Handy–Bessis bounds for the well 0.5x⁸ − 0.1x⁵

A particle on the whole line has H = ½p² + V, with V = 0.5x⁸ − 0.1x⁵ and ħ = m = 1. Bound the lowest level, E₀.

Bounds, including derived ones, are rounded outwards (lower ones down, upper ones up). Widths come from the printed numbers.

The lowest state has no node, so μₜ = ∫xᵗψ dx are the moments of a positive measure. For a test function h, (H − E)h = R with
  R = −0.5h″ + (0.5x⁸ − 0.1x⁵ − E)h.
At E = E₀, ∫Rψ dx = 0. Taking h = xᵗ gives
  0.5μₜ₊₈ − 0.1μₜ₊₅ − Eμₜ − 0.5t(t − 1)μₜ₋₂ = 0
With μ₀ = 1, in terms of E, μ₁, μ₂, μ₃, μ₅, μ₆ and μ₇,
  μ₈ = 2E + 0.2μ₅
  μ₉ = 2Eμ₁ + 0.2μ₆
  μ₁₀ = 2 + 2Eμ₂ + 0.2μ₇
  μ₁₁ = 0.4E + 6μ₁ + 2Eμ₃ + 0.04μ₅

Their Hankel matrix must be positive. For instance,
  μ₆μ₈ − μ₇² = 2Eμ₆ + 0.2μ₅μ₆ − μ₇² ≥ 0
  μ₈μ₁₀ − μ₉² = 4E + 4E²μ₂ + 0.4μ₅ + 0.4Eμ₇ − 4E²μ₁² − 0.8Eμ₁μ₆ + 0.4Eμ₂μ₅ + 0.04μ₅μ₇ − 0.04μ₆² ≥ 0
Where that fails, some h has R > 0, which the integral above forbids at E₀. At E = 0.4,
  h = x⁴ − 7x² + 12.8
  h″ = 12x² − 14
  R = 0.5x¹² − 3.5x¹⁰ − 0.1x⁹ + 6.4x⁸ + 0.7x⁷ − 1.28x⁵ − 0.4x⁴ − 3.2x² + 1.88
R is positive, with minimum 0.10 at x ≈ 0.824. As h > 0 too, the local energy E + R/h exceeds E, and E₀ > 0.4 (Barta).
At E = 0.55,
  h = x⁶ + 2x⁴ − 0.6x³ − 32x² + 1.5x + 57
  h″ = 30x⁴ + 24x² − 3.6x − 64
  R = 0.5x¹⁴ + x¹² − 0.4x¹¹ − 16x¹⁰ + 0.55x⁹ + 28.56x⁸ + 3.2x⁷ − 0.7x⁶ − 5.7x⁵ − 16.1x⁴ + 0.33x³ + 5.6x² + 0.975x + 0.65
R is positive, with minimum 0.40 at x ≈ 0.819. Also h > 0, so E₀ > 0.55.
At E = 0.8,
  h = x⁶ − 15x⁴ + 74x² − 93
  h″ = 30x⁴ − 180x² + 148
  R = 0.5x¹⁴ − 7.5x¹² − 0.1x¹¹ + 37x¹⁰ + 1.5x⁹ − 46.5x⁸ − 7.4x⁷ − 0.8x⁶ + 9.3x⁵ − 3x⁴ + 30.8x² + 0.4
R is positive, with minimum 0.40 at x = 0. Here h changes sign at x ≈ ±1.37. Kept only where h < 0, so that hR < 0, the test function is a trial state of energy below E, so E₀ < 0.8.
At E = 0.67,
  h = x⁸ − 6x⁶ − 10x⁴ + x³ + 120x² − 4x − 182
  h″ = 56x⁶ − 180x⁴ − 120x² + 6x + 240
  R = 0.5x¹⁶ − 3x¹⁴ − 0.1x¹³ − 5x¹² + 1.1x¹¹ + 60x¹⁰ − x⁹ − 91.77x⁸ − 12x⁷ − 23.58x⁶ + 18.2x⁵ + 96.7x⁴ − 0.67x³ − 20.4x² − 0.32x + 1.94
R is positive, with minimum 0.76 at x ≈ 0.330. Here h changes sign at x ≈ −1.53 and 1.61, so E₀ < 0.67.
The table has the best bounds found as more moments are used, each with an exactly checked h. Diagonalization guides the search for E. The interval's width is relative to the first excitation energy, E₁ − E₀ ≈ 1.76.

moments up to | matrix size | E₀ | width | seconds
x⁸ | 5 | ≥ −0.01 | — | 0.01
x¹⁰ | 6 | ≥ −0.01 | — | 0.01
x¹² | 7 | ≥ 0.45 | — | 0.02
x¹⁴ | 8 | [0.567, 0.76] | 0.11 | 0.02
x¹⁶ | 9 | [0.568, 0.650] | 0.047 | 0.03
x²⁰ | 11 | [0.606, 0.627] | 0.012 | 0.04
x²⁴ | 13 | [0.6080, 0.6127] | 0.0027 | 0.06
x²⁸ | 15 | [0.61189, 0.6126] | 4.0×10⁻⁴ | 0.1
x³² | 17 | [0.61192, 0.612048] | 7.3×10⁻⁵ | 0.1
x⁴⁰ | 21 | [0.6120155, 0.6120179] | 1.4×10⁻⁶ | 0.3

Any positive factor may multiply both the measure and the test function, which changes the recursion. With moments up to x¹⁴, and factors scaled to the diagonalized state's size:

factor | E₀ | width
exp(−0.4x²) | [0.54, 0.80] | 0.15
exp(−x²) | [0.44, 0.67] | 0.13
exp(−2x²) | [0.54, 0.78] | 0.14
exp(−0.3x⁴) | [0.44, 0.68] | 0.14
exp(−0.7x⁴) | [−38.56, 0.71] | 22
exp(−2x⁴) | ≤ 1.07 | —

None of these factors narrows the interval.

Perturbation theory about the oscillator 2x², whose lowest state is exp(−x²), multiplies that state by 1 + h₁ + h₂ + …, with
  h₁ = (960x + 11325x² + 640x³ − 5250x⁴ + 384x⁵ − 2800x⁶ − 1200x⁸)/38400
Its partial sums, of the terms as rounded, compare with the best bounds on E₀ as follows.

order | energy term | sum | (sum − nearer bound)/(E₁ − E₀)
0 and 1 | 361/512 ≈ 0.7051 | 0.7051 | 0.053
2 | ≈ −0.7472 | −0.0421 | −0.37
3 | ≈ 19.8864 | 19.8443 | 11

Let E* be the lowest level for V = 0.5x⁸ − 0.05x⁵. With test functions h,
  R = −0.5h″ + (0.5x⁸ − 0.05x⁵ − E)h
  0.5μₜ₊₈ − 0.05μₜ₊₅ − Eμₜ − 0.5t(t − 1)μₜ₋₂ = 0
  μ₈ = 2E + 0.1μ₅
  μ₉ = 2Eμ₁ + 0.1μ₆
  μ₁₀ = 2 + 2Eμ₂ + 0.1μ₇
At E = 0.55,
  h = x⁶ + 2x⁴ − 33x² + 59.5
  h″ = 30x⁴ + 24x² − 66
  R = 0.5x¹⁴ + x¹² − 0.05x¹¹ − 16.5x¹⁰ − 0.1x⁹ + 29.75x⁸ + 1.65x⁷ − 0.55x⁶ − 2.975x⁵ − 16.1x⁴ + 6.15x² + 0.275
R is positive, with minimum 0.12 at x ≈ 0.776. Also h > 0, so E* > 0.55.
At E = 0.8,
  h = x⁶ − 15x⁴ + 74x² − 94
  h″ = 30x⁴ − 180x² + 148
  R = 0.5x¹⁴ − 7.5x¹² − 0.05x¹¹ + 37x¹⁰ + 0.75x⁹ − 47x⁸ − 3.7x⁷ − 0.8x⁶ + 4.7x⁵ − 3x⁴ + 30.8x² + 1.2
R is positive, with minimum 1.2 at x = 0. Here h changes sign at x ≈ ±1.39, so E* < 0.8.
Moments up to x⁴⁰ put E* in [0.6126858, 0.6126881], and E* − E₀ in [0.0006679, 0.0006726].